Lattice gas on a chain with the infinite-range repulsion 216/r³, altered at short range

Each site of an infinite chain holds at most one classical particle, and every pair at distance r costs V(r) = 216/r³, except that V(2) = 164. Bound the least energy per site, E₀, over all configurations of density θ = 1/5, 2/9, 1/3 or 4/11.

Bounds, including those on the terms of a sum, are rounded outwards (lower ones down, upper ones up). Gaps come from the printed bounds.

Number the particles along the chain. The distance from one to its k-th successor is an integer with mean k/θ. If a potential U is convex, Jensen's inequality says that it costs least when that distance takes only the two nearest integers. Summing over k gives Hubbard's lower bound.

Here V = 216, 164, 8, 27/8, 1.728, 1, … is not convex, as its second difference is −104 at r = 2. The greatest convex U below V differs from it in U(2) = 112.

Another bound treats distances below R exactly, by a linear program over the frequencies of R-site windows. The positive tail can be dropped, or kept as a convex potential by extending it linearly inwards. For R = 3 the extension is 69/4 and 101/8 at r = 1 and 2, which leaves 795/4 and 1211/8 for the windows. Hubbard's bound on the convex part is then added to theirs.

At θ = 1/5, k = 1 costs at least U(5) = 1.728 per particle. Each further step in k adds 5 to the distances, and all those terms add at least 0.34915. The sum, times θ, gives E₀ ≥ 0.41543. Particles at ⌊k/θ⌋ repeat 10000 and have just these distances, at all of which U = V, so they are a ground state, and the same series, rounded up, gives E₀ ≤ 0.41544.

At θ = 2/9, k = 1 to 2 cost at least (U(4) + U(5))/2 = 2.5515 and U(9) ≥ 0.296296 per particle. Each further 2 in k adds 9 to the distances, and all those terms add at least 0.183450. The sum, times θ, gives E₀ ≥ 0.67361. Particles at ⌊k/θ⌋ repeat 100010000 and have just these distances, at all of which U = V, so they are a ground state, and the same series, rounded up, gives E₀ ≤ 0.67362.

At θ = 1/3, k = 1 costs at least U(3) = 8 per particle. Each further step in k adds 3 to the distances, and all those terms add at least 1.6164. The sum, times θ, gives E₀ ≥ 3.2054. Particles at ⌊k/θ⌋ repeat 100 and have just these distances, at all of which U = V, so they are a ground state, and the same series, rounded up, gives E₀ ≤ 3.2055.

At θ = 4/11, k = 1 to 4 cost at least (U(2) + 3U(3))/4 = 34, (U(5) + U(6))/2 = 1.364, (3U(8) + U(9))/4 ≥ 0.3904 and U(11) ≥ 0.1622 per particle. Each further 4 in k adds 11 to the distances, and all those terms add at least 0.2543. The sum, times θ, gives E₀ ≥ 13.153. The most even pattern, 10100100100 repeated, has E ≤ 17.881. Domains that repeat 100 on 3/11 and 1100100100100100 on 8/11 of the chain do better, with E ≤ 13.253. So Hubbard's bound leaves a gap of 0.75% of that energy. The table gives the lower bounds from windows, with their gaps.

R | tail dropped | tail kept
3 | 9.818 (26%) | 13.153 (0.75%)
6 | 12.670 (4.4%) | 13.236 (0.13%)
8 | 13.029 (1.7%) | 13.247 (0.045%)
10 | 13.096 (1.2%) | 13.247 (0.045%)

So 13.247 ≤ E₀ ≤ 13.253.

The linear programs took 0.1 s.